Diamagnetism and the Landau bound combined

(a) A particle in the plane has H = Π² + V, where Π = p − A and ħ = 2m = 1. The field curl A is B = 2r² + 4, and V = 4r² + r/2. Enclose its lowest energy E₀ over all angular momenta.
(b) As in (a), with V = 4r² + 4r.

Bounds are rounded outwards (lower ones down, upper ones up). Gaps and percentages come from the rounded numbers as printed.

(a) As [Π₁, Π₂] = iB, Π² − B is a square. By the diamagnetic inequality also Π² ≥ div W − W² for any radial field W, with div W = W′ + W/r. Mixing them in shares θ and 1 − θ gives H ≥ U = V + θB + (1 − θ)(div W − W²).

θ = 1 has U = 6r² + r/2 + 4, and so E₀ ≥ 4.

θ = 0 with W = 11r/6 + 1/6 has
  U = 4r² + r/2 + (−121r²/36 − 11r/18 + 131/36 + 1/(6r)) = 23r²/36 − r/9 + 131/36 + 1/(6r)
  r(U − 4) = 23r³/36 − r²/9 − 13r/36 + 1/6 = (r − 1/2)²(23r/36 + 19/36) + r/144 + 5/144 ≥ 0
so E₀ ≥ 4.

θ = 2/3 with W = 19r/5 + 1/5 has
  U = 4r² + r/2 + (2/3)(2r² + 4) + (1/3)(−361r²/25 − 38r/25 + 189/25 + 1/(5r)) = 13r²/25 − r/150 + 389/75 + 1/(15r)
  r(U − 27/5) = 13r³/25 − r²/150 − 16r/75 + 1/15 = (r − 1/3)²(13r/25 + 869/2850) + (2/57)(r − 29/30)² ≥ 0
so E₀ ≥ 27/5 = 5.4.

Upper bound. Take A azimuthal, of size r³/2 + 2r. Radial states see the potential r⁶/4 + 2r⁴ + 8r² + r/2. The state ψ = e^(−a²r²/2) has ⟨rⁿ⁺²⟩/⟨rⁿ⟩ = (n + 2)/(2a²) and ⟨r⟩ = √π/(2a), and kinetic energy a². So ⟨H⟩ = a² + 3/(2a⁶) + 4/a⁴ + 8/a² + √π/(4a), which has a minimum near a = 1.83, and a = 9/5 gives E₀ ≤ 81/25 + 15625/354294 + 2500/6561 + 200/81 + 5√π/36 < 6.381.

So 5.400 ≤ E₀ ≤ 6.381, a gap of 20% of ⟨Π²⟩ (4.93). Numerically (uncertified) E₀ ≈ 6.3701. On the same scale the lower bounds 4.000, 4.000 and 5.400 miss it by 48%, 48% and 20%, and the upper by 0.22%.

(b) θ = 1 has U = 6r² + 4r + 4, and so E₀ ≥ 4.

θ = 0 with W = 2r + 1/2 has
  U = 4r² + 4r + (−4r² − 2r + 15/4 + 1/(2r)) = 2r + 15/4 + 1/(2r)
  r(U − 23/4) = 2r² − 2r + 1/2 = 2(r − 1/2)² ≥ 0
so E₀ ≥ 23/4 = 5.75.

θ = 2/3 with W = 4r + 1/2 has
  U = 4r² + 4r + (2/3)(2r² + 4) + (1/3)(−16r² − 4r + 31/4 + 1/(2r)) = 8r/3 + 21/4 + 1/(6r)
  r(U − 79/12) = 8r²/3 − 4r/3 + 1/6 = (8/3)(r − 1/4)² ≥ 0
so E₀ ≥ 79/12 > 6.583.

Upper bound. Take A azimuthal, of size r³/2 + 2r. Radial states see the potential r⁶/4 + 2r⁴ + 8r² + 4r. The state ψ = e^(−a²r²/2) has ⟨rⁿ⁺²⟩/⟨rⁿ⟩ = (n + 2)/(2a²) and ⟨r⟩ = √π/(2a), and kinetic energy a². So ⟨H⟩ = a² + 3/(2a⁶) + 4/a⁴ + 8/a² + 2√π/a, which has a minimum near a = 1.93, and a = 2 gives E₀ ≤ 4 + 3/128 + 1/4 + 2 + √π = 803/128 + √π < 8.046.

So 6.583 ≤ E₀ ≤ 8.046, a gap of 29% of ⟨Π²⟩ (5.11). Numerically (uncertified) E₀ ≈ 8.0255. On the same scale the lower bounds 4.000, 5.750 and 6.583 miss it by 79%, 45% and 28%, and the upper by 0.40%.